Counting the bound states of the Gaussian well

In the continuum in three dimensions, H = −∇² + V(r) (ħ = 1, mass ½), with V(r) = −250e^(−r²). For E = 0, −50 and −110, limit the number N(ℓ) of levels below E with angular momentum ℓ, and the total Σ(2ℓ + 1)N(ℓ).

Limits and their constants are rounded outwards to the digits shown (lower ones down, upper ones up), before being turned into whole counts. The tables' limits and the percentages come from the printed numbers.

In t = ln r, N(ℓ) counts the levels of −d²/dt² − q below −λ², where λ = ℓ + ½ and q = r²(E − V). At E = 0, q = 250r²e^(−r²), which peaks at r ≈ 1.0. As q ≤ 91.97 ≤ 10.5², only ℓ ≤ 9 can count (Hardy). Each nodal interval needs its own share of ∫q₊^p dt, where q₊ = max(q, 0) (Bargmann for p = 1, otherwise Glaser–Martin–Grosse–Thirring):
∫q₊ dt = 125, times 1/2, gives N ≤ 62.50/λ
∫q₊² dt = 7812.5, times 3/16, gives N ≤ 1465/λ³
∫q₊⁴ dt = 732421875/16 ≈ 4.5776×10⁷, times 945/8192, gives N ≤ 5281000/λ⁷
∫√q₊ dt = 5√5 √π ≈ 19.817, times 2/π, gives N ≤ 12.62, as V is monotonic (Calogero–Cohn)
Solvable wells in t, with y ∝ r^b, give both limits. Morse's c + A(2y − y²) has ⌈(√A − √(λ² − c))/|b| − ½⌉ levels. Pöschl and Teller's c + Ay/(1 + y)² has ⌈(√(A + b²/4) − 2√(λ² − c))/b − ½⌉ levels. A negative count means none. Interval arithmetic proves:
(a) Aimed at ℓ = 6, y = r^(2/3) allows q ≥ −212.24 + 300(2y − y²), so N ≥ ⌈25.480 − 3√(λ² + 212.24)/2⌉.
(b) Aimed at ℓ = 0, y = (r/1.1)^(3/2) allows q ≥ −3.37 + 87(2y − y²), so N ≥ ⌈5.718 − 2√(λ² + 3.37)/3⌉.
(c) Aimed at ℓ = 6, y = (r/0.95)³ allows q ≤ 13.5 + 324y/(1 + y)², so N ≤ ⌈5.521 − 2√(λ² − 13.5)/3⌉ for λ² > 13.5.
(d) Aimed at ℓ = 0, y = (r/0.92)² allows q ≤ 376y/(1 + y)², so N ≤ ⌈9.209 − λ⌉.
The table has the three integral limits that depend on λ, which are to be rounded down, and the lettered ones, which are to be rounded up. Then come the range that all the limits prove, Calogero and Cohn's included, and the true N from a validated node count.
ℓ | p=1 | p=2 | p=4 | (a) | (b) | (c) | (d) | proved | N
0 | 125 | 11800 | 676000000 | 3.61 | 4.44 | none | 8.71 | 5–9 | 6
1 | 41.7 | 435 | 310000 | 3.51 | 4.13 | none | 7.71 | 5–8 | 5
2 | 25.0 | 93.8 | 8660 | 3.30 | 3.65 | none | 6.71 | 4–7 | 5
3 | 17.9 | 34.2 | 821 | 3.005 | 3.08 | none | 5.71 | 4–6 | 4
4 | 13.9 | 16.1 | 142 | 2.60 | 2.47 | 3.79 | 4.71 | 3–4 | 4
5 | 11.4 | 8.81 | 34.7 | 2.12 | 1.85 | 2.80 | 3.71 | 3 | 3
6 | 9.62 | 5.34 | 10.8 | 1.55 | 1.21 | 1.95 | 2.71 | 2 | 2
7 | 8.34 | 3.48 | 3.96 | 0.90 | 0.57 | 1.17 | 1.71 | 1–2 | 1
8 | 7.36 | 2.39 | 1.65 | 0.17 | −0.08 | 0.42 | 0.71 | 1 | 1
9 | 6.58 | 1.71 | 0.76 | −0.61 | −0.74 | −0.31 | −0.29 | 0 | 0
The total, 201, is bracketed by 5 + 15 + 20 + 28 + 27 + 33 + 26 + 15 + 17 = 186 and 9 + 24 + 35 + 42 + 36 + 33 + 26 + 30 + 17 = 252. For ℓ ≤ 9, Bargmann alone allows 1200, and all the integrals 515. Numerically, as λ rises from ½, N drops at λ ≈ 1.4673, 3.0268, 4.5401, 6.0188, 7.4705 and 8.9003. These have Σλ ≈ 31.4238 and Σλ³ ≈ 1464.47, which are 50% and 99.96% of their Lieb–Thirring limits, 62.50 and 1465.

At E = −50, q = 50r²(5e^(−r²) − 1), which peaks at r ≈ 0.79 and vanishes at 1.27. As q ≤ 52.39 ≤ 7.5², only ℓ ≤ 6 can count. The integrals are about 59.764, 2136.6, 4080900 and 12.577, so N ≤ 29.89/λ, 400.7/λ³, 470800/λ⁷ and 8.01.
(a) Aimed at ℓ = 4, y = (r/0.79)^(3/2) allows q ≥ −11.32 + 63(2y − y²), so N ≥ ⌈4.791 − 2√(λ² + 11.32)/3⌉.
(b) Aimed at ℓ = 0, y = (r/0.79)² allows q ≥ 52(2y − y²), so N ≥ ⌈3.105 − λ/2⌉.
(c) Aimed at ℓ = 4, y = (r/0.72)⁴ allows q ≤ 11.58 + 188y/(1 + y)², so N ≤ ⌈2.965 − √(λ² − 11.58)/2⌉ for λ² > 11.58.
(d) Aimed at ℓ = 0, y = (r/0.67)^(5/2) allows q ≤ 0.18 + 228y/(1 + y)², so N ≤ ⌈5.561 − 4√(λ² − 0.18)/5⌉.
ℓ | p=1 | p=2 | p=4 | (a) | (b) | (c) | (d) | proved | N
0 | 59.8 | 3210 | 60300000 | 2.52 | 2.85 | none | 5.35 | 3–6 | 4
1 | 19.93 | 119 | 27600 | 2.33 | 2.35 | none | 4.42 | 3–5 | 3
2 | 11.96 | 25.7 | 772 | 1.99 | 1.85 | none | 3.60 | 2–4 | 3
3 | 8.54 | 9.35 | 73.2 | 1.55 | 1.35 | 2.56 | 2.79 | 2–3 | 2
4 | 6.65 | 4.40 | 12.6 | 1.04 | 0.85 | 1.50 | 1.98 | 2 | 2
5 | 5.44 | 2.41 | 3.10 | 0.49 | 0.35 | 0.81 | 1.18 | 1 | 1
6 | 4.60 | 1.46 | 0.97 | −0.09 | −0.15 | 0.20 | 0.38 | 0 | 0
The total, 71, is bracketed by 3 + 9 + 10 + 14 + 18 + 11 = 65 and 6 + 15 + 20 + 21 + 18 + 11 = 91.

At E = −110, q = 250r²e^(−r²) − 110r², which peaks at r ≈ 0.60 and vanishes at 0.906. As q ≤ 23.2 ≤ 5.5², only ℓ ≤ 4 can count. The integrals are about 24.846, 389.28, 144860 and 7.9694, so N ≤ 12.43/λ, 72.99/λ³, 16720/λ⁷ and 5.08.
(a) Aimed at ℓ = 3, y = (r/0.6)^(3/2) allows q ≥ −9.01 + 32(2y − y²), so N ≥ ⌈3.271 − 2√(λ² + 9.01)/3⌉.
(b) Aimed at ℓ = 0, y = (r/0.6)² allows q ≥ 23(2y − y²), so N ≥ ⌈1.897 − λ/2⌉.
(c) Aimed at ℓ = 3, y = (r/0.57)⁴ allows q ≤ 6.02 + 72y/(1 + y)², so N ≤ ⌈1.680 − √(λ² − 6.02)/2⌉ for λ² > 6.02.
(d) Aimed at ℓ = 0, y = (r/0.55)^(5/2) allows q ≤ 0.14 + 96y/(1 + y)², so N ≤ ⌈3.451 − 4√(λ² − 0.14)/5⌉.
ℓ | p=1 | p=2 | p=4 | (a) | (b) | (c) | (d) | proved | N
0 | 24.9 | 584 | 2150000 | 1.24 | 1.64 | none | 3.19 | 2–4 | 2
1 | 8.29 | 21.7 | 979 | 1.03 | 1.14 | none | 2.29 | 2–3 | 2
2 | 4.98 | 4.68 | 27.4 | 0.66 | 0.64 | 1.45 | 1.48 | 1–2 | 1
3 | 3.56 | 1.71 | 2.60 | 0.19 | 0.14 | 0.44 | 0.67 | 1 | 1
4 | 2.77 | 0.81 | 0.45 | −0.34 | −0.36 | −0.20 | −0.13 | 0 | 0
The total, 20, is bracketed by 2 + 6 + 5 + 7 = 20 and 4 + 9 + 10 + 7 = 30.